The π population of C12 in tetracene from energy bounds alone

Tetracene, C₁₈H₁₂, has the SMILES c1ccc2cc3cc4ccccc4cc3cc2c1, whose order numbers its heavy atoms. It is held planar, with these (y, z) in Å and their images under y → −y and z → −z: C1 (−0.72, −4.89), C3 (1.41, −3.71), C4 (0.73, −2.45), C5 (1.41, −1.24), C6 (0.73, 0). Hydrogens lie on the outer bisectors, with C–H = 1.09 Å. Ĥ is the Coulomb Hamiltonian of 8 of its 18 valence π electrons (112 electrons in all are frozen) in 9 orbitals: π₆² π₇² π₈² π₉² of Hartree–Fock (RHF) in 6-31G, and the lowest 5 of the 9 virtual π combinations closest to the STO-3G space. Its rounded integrals define a finite-basis problem, not the continuum one. Energies are in mEh, with totals counted from E(RHF) = −688.392 Eh. The Fock levels are π₆ −377, π₇ −313, π₈ −302 (14% each on C15 and C6), π₉ −233, π₁₀ 103, π₁₁ 186 (14% each on C15 and C6), π₁₂ 198, π₁₃ 278 and π₁₄ 286. Percentages are uncertified weights of orbitals on atoms and, below, of vectors in excitations i → a of the RHF determinant (only the largest are listed).

ψ is the lowest of 1368 ¹Ag states (in D₂h), and A is the π population of C12, the number of electrons in its atomic orbital, averaged over its D₂h images. Operators are projected on these states. Atomic orbitals are the valence STO-3G functions, projected on all valence π orbitals, inactive ones included, and Löwdin-orthogonalized. Enclose ⟨A⟩ in ψ from the concavity of the lowest energy of Ĥ + λA, using a sharp floor under the second level and these trial states, found anew at each λ in fixed orbitals: configuration interaction truncated by excitation rank. Bounds are rounded outwards. Widths are taken from the printed bounds; other table entries, intermediate steps and diagnostics use unrounded values.

As exceptions, the worked example's bounds on ⟨A⟩, its δ, each λ* and ratios quoted in the text come from the printed numbers. The Ritz bound U is rounded up, and Temple's L down.

Shell by shell, RHF gives 0.4278 (frozen electrons) + 2×0.1138 (π₆) + 2×0.1214 (π₇) + 2×0.0522 (π₉) ≈ 1.00. A's spectrum lies between A₋ = 0.42 and A₊ = 1.61. With ψ as a trial state, the lowest ¹Ag level of Ĥ + λ(A − 1.002) obeys E₀(λ) ≤ E₀(0) + λ(⟨A⟩ − 1.002). So ⟨A⟩ is enclosed by a Ritz bound U ≥ E₀(0) and Temple's L = E − σ²/(β − E) ≤ E₀(±λ), where E and σ are a trial state's mean energy and spread. β is the second level (at λ = 0, 53% π₉² → π₁₀²) rounded down, and is proved by an untimed Cholesky factorization after lifting the lowest state. λ is in mEh.

CISDT (274 functions) has U = −46.04. At λ = 500, L = −48.297 − 51.678²/(224 + 48.297) ≈ −58.11, so ⟨A⟩ ≥ 1.002 + (−58.11 + 46.04)/500 ≈ 0.977. At λ = −1000, L = −56.311 − 54.007²/(173 + 56.311) ≈ −69.04, so ⟨A⟩ ≤ 1.002 + (−46.04 + 69.04)/1000 ≈ 1.025.
λ | E | σ | β | L | ⟨A⟩
−5000 | −1065.25 | 368 | −1201 | none | –
−2000 | −79.31 | 60.8 | −47 | −193.60 | ≤ 1.076
−1000 | −56.31 | 54.0 | 173 | −69.04 | ≤ 1.025
−500 | −49.30 | 53.2 | 228 | −59.50 | ≤ 1.029
−200 | −46.81 | 52.8 | 243 | −56.43 | ≤ 1.054
0 | −46.04 | 52.5 | 245 | −55.54 | –
100 | −45.98 | 52.4 | 244 | −55.46 | ≥ 0.907
200 | −46.15 | 52.3 | 242 | −55.63 | ≥ 0.954
500 | −48.30 | 51.7 | 224 | −58.11 | ≥ 0.977
1000 | −59.22 | 50.1 | 160 | −70.70 | ≥ 0.977
2000 | −133.19 | 53.5 | −67 | −176.37 | ≥ 0.936

Summed over excited states, the uncertified curvature −E₀″(0) is χ = 2×0.0271²/362 (50% π₉ → π₁₄) + 2×0.0270²/496 (28% π₆ → π₁₄) + 2×0.0267²/507 (25% π₉² → π₁₂²) + 2×0.0247²/528 (32% π₈ π₉ → π₁₀ π₁₁) + … ≈ 2.16×10⁻⁵. If the uncertainty δ = U − L(0) = 9.50 and χ stayed constant, ±λ would give a width of 2δ/λ + χλ, which is least, 0.041, at λ* = √(19.00/(2.16×10⁻⁵)) ≈ 940. Of the actual 0.048, rounding aside, about 54% comes from the errors of L, 31% from curvature and the rest from the error of U. Upper bounds E cannot replace L: doing so at λ = ±5 would claim [1.003723, 1.003831], and miss the true 1.003887.

For each trial space, trying round λ in a range set by λ*, the excitation gap and A's spread, and with the width in units of 0.00142, the distance from RHF's 1.00247 to the uncertified true 1.00389:
trial | dimension | ms each | δ | λ* | best λ tried | lower | upper | width
RHF | 1 | <0.1 | 130 | 3500 | ±1000 | 0.76 | 1.22 | 320
CISD | 66 | 0.5 | 11 | 1000 | 500, −1000 | 0.972 | 1.031 | 42
CISDT | 274 | 3 | 9.5 | 940 | 500, −1000 | 0.977 | 1.025 | 34
CISDTQ | 717 | 30 | 0.34 | 180 | ±200 | 0.9998 | 1.0078 | 5.6
CISDTQ5 | 1113 | 130 | 0.22 | 140 | 100, −200 | 1.0005 | 1.0071 | 4.6
CISDTQ56 | 1322 | 210 | 0.0023 | 15 | ±20 | 1.00355 | 1.00422 | 0.47

From CISDT to CISDTQ56, δ shrinks 4100-fold and the width 72-fold. The RHF value, 1.002472, is first excluded by CISDTQ56, and that proves that correlation in this space raises ⟨A⟩ by 0.00107 to 0.00175. Of the uncertified shift, 0.00142, changes of occupation (chiefly π₇ −0.038, π₈ −0.034, π₉ −0.068, π₁₀ +0.066 and π₁₂ +0.036) supply −0.00053. The other 0.00195 is off-diagonal, A_pq times the density matrix, with its largest terms from π₆–π₁₄ (2×0.0429×0.0125 ≈ 0.0011) and π₉–π₁₄ (2×0.0290×0.0153 ≈ 0.00089).